The transverse-field Ising model on a 10-site fragment of the simple cubic lattice, at Γ = 2

With Pauli matrices on 10 sites, H = C − Γ Σ Xᵢ and C = Σ J ZᵢZⱼ over 12 bonds:
J = 1 on 1–2, 1–5, 2–6, 3–5, 3–9, 4–5, 4–7, 5–6, 5–8, 5–10, 7–8, 9–10
Bound the lowest energy E₀.

Bounds are rounded outwards (lower ones down, upper ones up), and the values g(b) are rounded down before they are summed. Errors come from the printed bounds.

C is least, −12, in 2 configurations, such as {2,5,7,9} down. So −12 − 10×2 = −32 ≤ E₀ ≤ −20, the energy with every X = 1. Give each site half of its bonds' energy, of size at most ½Σ|J|. Xᵢ anticommutes with that, so E₀ ≥ −9×√(2² + 1²) − √(2² + 3²) ≥ −23.731.

No off-diagonal element is positive, so E₀ ≥ min Hψ/ψ over configurations, for any ψ > 0 (Barta). Take ψ = r^(C/2) with r = 0.798. If flipping site i raises C by 2bᵢ, then Hψ/ψ = Σ g(bᵢ) with g(b) = −b/2 − 2×0.798ᵇ, which is at least −3.517 at b = 6, −2.812 at 4, −2.274 at 2, −2 at 0, −2.141 at −2, −2.932 at −4, −4.745 at −6. The worst configuration at each value of C:
C | configurations | down spins of the worst | Hψ/ψ
−12 | 2 | {2,5,7,9} | g(6) + 9g(2) ≥ −23.983
−8 | 36 | {2,5,7} | g(6) + 6g(2) + 2g(0) + g(−2) ≥ −23.302
−4 | 222 | {2,5} | g(6) + 3g(2) + 4g(0) + 2g(−2) ≥ −22.621
0 | 504 | {2,7,9} | 3g(2) + 6g(0) + g(−6) ≥ −23.567
4 | 222 | {2,7} | 2g(2) + 4g(0) + 3g(−2) + g(−6) ≥ −23.716
8 | 36 | {2} | g(2) + 2g(0) + 6g(−2) + g(−6) ≥ −23.865
12 | 2 | {} | 9g(−2) + g(−6) ≥ −24.014
So Barta's bound is E₀ ≥ −24.014.

The eigenvector certifies −21.71663 ≤ E₀ ≤ −21.71662. It has mean X ≈ 0.89, and weight ≈ 0.060 on the 2 minima of C. Optimized Barta and Rayleigh bounds, with sizes counted after symmetry, and errors from that upper end relative to the 1.71662 that it gains below −20:
  log ψ ∝ C (1 parameter): −23.986 (132%) and −21.626 (5.3%)
  a weight per bond (2 parameters): −23.709 (116%) and −21.629 (5.1%)
  + ZᵢZⱼ at distance 2 (5 parameters): −22.221 (29%) and −21.705 (0.68%)
  + all ZᵢZⱼ (7 parameters): −22.009 (17%) and −21.7127 (0.23%)
  + any function of each bᵢ (11 parameters): −21.836 (7.0%) and −21.7155 (0.065%)
Minimizing ⟨H⟩ subject only to ⟨O†O⟩ ≥ 0 needs no enumeration. It gives −21.880 (9.5%; 24 moments) with O spanned by 1 and single Paulis, −21.880 (9.5%; 35 moments) with bond ZZ too and −21.728 (0.66%; 118 moments, 0.1 s) with all bond strings.

The two simple lower bounds at other fields, each retuned:
Γ | anticommutation ≥ | r | Barta ≥ | E₀ ≤
0.25 | −12.29 | 0.533 | −12.65 | −12.14
1 | −15.90 | 0.694 | −16.45 | −14.39
3 | −32.71 | 0.8535 | −32.83 | −31.05
10 | −100.89 | 0.9515 | −100.91 | −100.30